Ising model on the ABC-stacked triangular lattice, with J₁, J₂, J₃, W₁, W₂ and h

The infinite ABC-stacked triangular lattice consists of the integer points (x, y, z) with x − y ≡ z mod 3, with metric R² = x² + xy + y² + 4z². Each site has a spin σ = ±1, and H = Σ J σᵢσⱼ + Σ W σᵢσⱼσₖ − Σ h σᵢ, counting each pair once, with couplings labelled by symmetry class. W₁ acts on every image of the equilateral triangle (2,−1,0), (0,0,0), (1,1,0) (2 per site). W₂ acts on every image of the triangle (0,0,0), (1,1,0), (1,0,1) (6 per site).

class | R² | example | pairs per site
1 | 3 | (0,0,0) to (1,1,0) | 3
2 | 5 | (0,0,0) to (1,0,1) | 3
3 | 8 | (0,0,0) to (0,2,1) | 3

Bound the ground-state energy per site, E₀, for (J₁, J₂, J₃, W₁, W₂, h) = (5, 1, 1, −1, −1, 17), (5, 1, 2, 1, 1, 64) and (8, 6, 6, −4, 3, 7).

With spatial averages M = ⟨σ⟩, C = ⟨σᵢσⱼ⟩ and T = ⟨σᵢσⱼσₖ⟩, the energy per site is E = 3J₁C₁ + 3J₂C₂ + 3J₃C₃ + 2W₁T₁ + 6W₂T₂ − hM. An inequality that holds in every state of a small cluster can be averaged over all the cluster's symmetry images. That makes it a linear constraint on these moments in any configuration, periodic or not. Below, a, b, c, … are the values on a cluster's sites, in order, and brackets give the classes of their pairs. Each step adds a constraint that the last optimum violates, and minimizes E again. The steps were picked from a wider search, with the final certificate known.

For (5, 1, 1, −1, −1, 17), E = −17M + 15C₁ + 3C₂ + 3C₃ − 2T₁ − 6T₂. Term by term, E ≥ −46 at the moments (M, C₁, C₂, C₃, T₁, T₂) = (1, −1, −1, −1, 1, 1).
On the pair a (0,0,0), b (1,1,0) [in class 1], L₁ = ⟨(1−a)(1−b)⟩ = 1 − 2M + C₁ ≥ 0. It was −2 at the last optimum; now linear programming gives E ≥ −29 at (0, −1, −1, −1, 1, 1).
On the equilateral triangle a (2,−1,0), b (0,0,0), c (1,1,0) [all pairs in class 1], ⟨(a+b+c)²⟩ = 3 + 6C₁ ≥ 1, as the sum is odd, so L₂ = 1 + 3C₁ ≥ 0. It was −2; now E ≥ −74/3 at (1/3, −1/3, −1, −1, 1, 1).
On (0,0,0), (0,2,1) [in class 3], L₃ = ⟨(1−a)(1−b)⟩ = 1 − 2M + C₃ ≥ 0. It was −2/3; now E ≥ −68/3 at (1/3, −1/3, −1, −1/3, 1, 1).
On (0,0,0), (1,0,1) [in class 2], L₄ = ⟨(1−a)(1−b)⟩ = 1 − 2M + C₂ ≥ 0. It was −2/3; now E ≥ −62/3 at (1/3, −1/3, −1/3, −1/3, 1, 1).
On (2,−1,0), (0,0,0), (1,1,0) [all pairs in class 1; abc in T₁], L₅ = ⟨(1−a)(1−b)(1−c)⟩ = 1 − 3M + 3C₁ − T₁ ≥ 0. It was −2; now E ≥ −17 at (0, −1/3, −1, −1, 0, 1).
On (0,0,0), (1,1,0), (1,0,1) [ab in class 1; ac, bc in 2], (a+b+c)² ≥ 1 gives L₆ = 1 + C₁ + 2C₂ ≥ 0. It was −4/3; now E ≥ −50/3 at (1/3, −1/3, −1/3, −1/3, −1, 1).
On the rectangle a (0,0,0), b (1,1,0), c (−1,1,1), d (0,2,1) [ab, cd in 1; ac, bd in 2; ad, bc in 3], ⟨(a+b+c+d−1)²⟩ = 5 − 8M + 4C₁ + 4C₂ + 4C₃ ≥ 1, so L₇ = 1 − 2M + C₁ + C₂ + C₃ ≥ 0. It was −2/3; now E ≥ −44/3 at (1/3, −1/3, −1/3, 1/3, −1, 1).
On the tetrahedron a (2,−1,0), b (0,0,0), c (1,1,0), d (1,0,1) [ab, ac, bc in class 1; abd, acd, bcd in T₂], ⟨(1−a)(1−b)(1−c)(1−d) + (1+a)(1+b)(1+c)(1−d)⟩ = 2 − 2M + 6C₁ − 6T₂, so L₈ = 1 − M + 3C₁ − 3T₂ ≥ 0. It was −10/3; now E ≥ −17/2 at (1/2, 0, 0, 0, −1/2, 1/6).
On a (0,0,0), b (1,1,0), c (−1,2,0), d (1,0,1), e (0,2,1) [ab, ac, bc, de in 1; ad, bd, be, ce in 2; ae, cd in 3], ⟨(a+b+c+d+e−2)²⟩ = 9 − 20M + 8C₁ + 8C₂ + 4C₃ ≥ 1, so L₉ = 2 − 5M + 2C₁ + 2C₂ + C₃ ≥ 0. It was −1/2; now E ≥ −8 at (1/3, −1/3, 1/3, −1/3, −1, −1/9).
The certificate is E + 8 = L₃ + 2L₅ + L₇ + 2L₈ + L₉, in which no term is negative. From above, a search of periodic cells suggests σ = −1 only where 2x − y + z ≡ 0, 2 mod 6 (6-site cell). Per cell 10 of 18, 8 of 18 and 12 of 18 pairs are antiparallel, and the moments are (1/3, −1/9, 1/9, −1/3, −1/3, 1/9), so E₀ = −8.
Relative to the ordering energy (a uniformly random configuration’s energy minus this one’s), 8, the gap went 475%, 263%, 208%, 183%, 158%, 113%, 108%, 83%, 6.3%, 0, and dropping one constraint reopens it to 25% (L₃), 50% (L₅), 6.3% (L₇), 83% (L₈) or 6.3% (L₉). The simpler choice of σ = −1 only at (0,0,0), with periods (1,0,1), (3,−2,−1), (1,2,−1) (4-site cell) has moments (1/2, 0, 1/3, 0, −1/2, 1/6), so the certificate's nonzero terms are L₇ = 1/3 and L₉ = 1/6, and it lies 1/3 + 1/6 = 1/2 above the lower bound.

For (5, 1, 2, 1, 1, 64), E = −64M + 15C₁ + 3C₂ + 6C₃ + 2T₁ + 6T₂. With L₁ to L₉, E ≥ −48 at (1, 1, 1, 1, −1, −1).
On (0,0,0), (1,1,0), (1,0,1) [ab in 1; ac, bc in 2; abc in T₂], L₁₀ = ⟨(1−a)(1−b)(1+c)⟩ = 1 − M + C₁ − 2C₂ + T₂ ≥ 0. It was −2; now E ≥ −184/5 at (3/5, 1/5, 1/5, 1/5, −1, −1/5).
On (2,−1,0), (0,0,0), (1,1,0), add these lines, whose means follow the arrows:
  −(a + b + c) → −3M
  −(ab + ac + bc) → −3C₁
  3abc → 3T₁
Over 2³ states the least sum is −3, so L₁₁ = 1 − M − C₁ + T₁ ≥ 0. It was −4/5; now E ≥ −176/5 at (3/5, 1/5, 1/5, 1/5, −1/5, −1/5).
On the octahedron a (0,0,0), b (1,1,0), c (−1,2,0), d (1,0,1), e (−1,1,1), f (0,2,1) [ab, ac, bc, de, df, ef in 1; ad, ae, bd, bf, ce, cf in 2; af, be, cd in 3], ⟨(a+b+c+d+e+f−3)²⟩ = 15 − 36M + 12C₁ + 12C₂ + 6C₃ ≥ 1, so L₁₂ = 7 − 18M + 6C₁ + 6C₂ + 3C₃ ≥ 0. It was −4/5; now E ≥ −104/3 at (2/3, 1/3, 1/3, 1/3, 0, 0).
The certificate is E + 104/3 = 7L₁ + 4L₃ + 11L₄ + 6L₁₀ + 2L₁₁ + (2/3)L₁₂. Take σ = −1 only where 2x + z ≡ 0 mod 6 (6-site cell). Per cell 6 of 18, 6 of 18 and 6 of 18 pairs are antiparallel, which matches the optimum, so E₀ = −104/3.
Relative to the ordering energy, 104/3, the gap went 38%, 6.2%, 1.5%, 0, and dropping one constraint reopens it to 15% (L₃), 21% (L₄), 27% (L₁₀), 5.8% (L₁₁) or 1.5% (L₁₂). Dropping just L₁ costs nothing. For general couplings the multipliers are (h − 6J₂ − 6J₃ − 2W₁ − 30W₂)/2 on L₁, (6J₃ + h − 6J₁ − 6J₂ − 6W₁ − 18W₂)/4 on L₃, (6W₂ + h − 6J₁ − 6J₃ − 6W₁)/2 on L₄, 6W₂ on L₁₀, 2W₁ on L₁₁ and (6J₁ + 6J₂ + 6J₃ + 6W₁ + 18W₂ − h)/12 on L₁₂. Varying W₂ alone, the proof holds for 5/9 ≤ W₂ ≤ 22/15. Below 5/9 the structure is beaten by σ = +1 everywhere, with moments (1, 1, 1, 1, 1, 1).

For (8, 6, 6, −4, 3, 7), E = −7M + 24C₁ + 18C₂ + 18C₃ − 8T₁ + 18T₂. With L₁ to L₁₂, E ≥ −167/3 at (−1/3, −1/3, −1/3, −1, 1, −1).
On (0,0,0), (1,1,0), (0,2,1) [ab in 1; bc in 2; ac in 3], (a+b+c)² ≥ 1 gives L₁₃ = 1 + C₁ + C₂ + C₃ ≥ 0. It was −2/3; now E ≥ −44 at (0, 0, −1/2, −1/2, 1, −1).
On the tetrahedron a (0,0,0), b (1,1,0), c (1,0,1), d (0,2,1), add:
  ad → C₃
  abc + bcd → 2T₂
Over 2⁴ states the least sum is −1, so L₁₄ = 1 + C₃ + 2T₂ ≥ 0. It was −3/2; now E ≥ −95/3 at (−1/3, −1/3, −1/3, −1/3, 1, −1/3).
On the octahedron a (0,0,0), b (1,1,0), c (−1,2,0), d (1,0,1), e (−1,1,1), f (0,2,1), add:
  ab + ac + bc + de + df + ef → 6C₁
  ad + ae + bd + bf + ce + cf → 6C₂
  af + be + cd → 3C₃
  −(abc + def) → −2T₁
Over 2⁶ states the least sum is −3, so L₁₅ = 3 + 6C₁ + 6C₂ + 3C₃ − 2T₁ ≥ 0. It was −4; now E ≥ −61/3 at (1/3, 1/3, −1/3, −1/3, 1, −1/3).
The certificate is E + 61/3 = (1/8)L₃ + (1/4)L₄ + (25/12)L₅ + 9L₁₄ + (71/24)L₁₅. Take σ = −1 only where 2x + z ≡ 0, 2 mod 6 (6-site cell). Per cell 6 of 18, 12 of 18 and 12 of 18 pairs are antiparallel, which matches the optimum, so E₀ = −61/3.
Relative to the ordering energy, 61/3, the gap went 174%, 116%, 56%, 0, and dropping one constraint reopens it to 20% (L₅), 80% (L₁₄) or 56% (L₁₅). Dropping just L₃ or L₄ costs nothing. For general couplings the multipliers are (18J₃ + h − 18J₁ − 6J₂ − 30W₁ − 18W₂)/8 on L₃, (6J₂ + 6W₂ + h − 6J₁ − 6J₃ − 6W₁)/4 on L₄, (6J₁ − 6J₂ − 6J₃ − 6W₁ + 6W₂ + h)/12 on L₅, 3J₁ + 6W₁ on L₇, 3W₂ on L₁₄ and (6J₂ + 6J₃ − 6J₁ − 18W₁ − 6W₂ − h)/24 on L₁₅. Varying J₃ alone, the proof holds for 107/18 ≤ J₃ ≤ 37/6. Above 37/6 the structure is beaten by σ = −1 only where x + z ≡ 0 mod 2 (2-site cell), with moments (0, −1/3, 1/3, −1, 0, 0).

The searches whose results were kept took 0.2 s, with candidate clusters and inequalities already listed.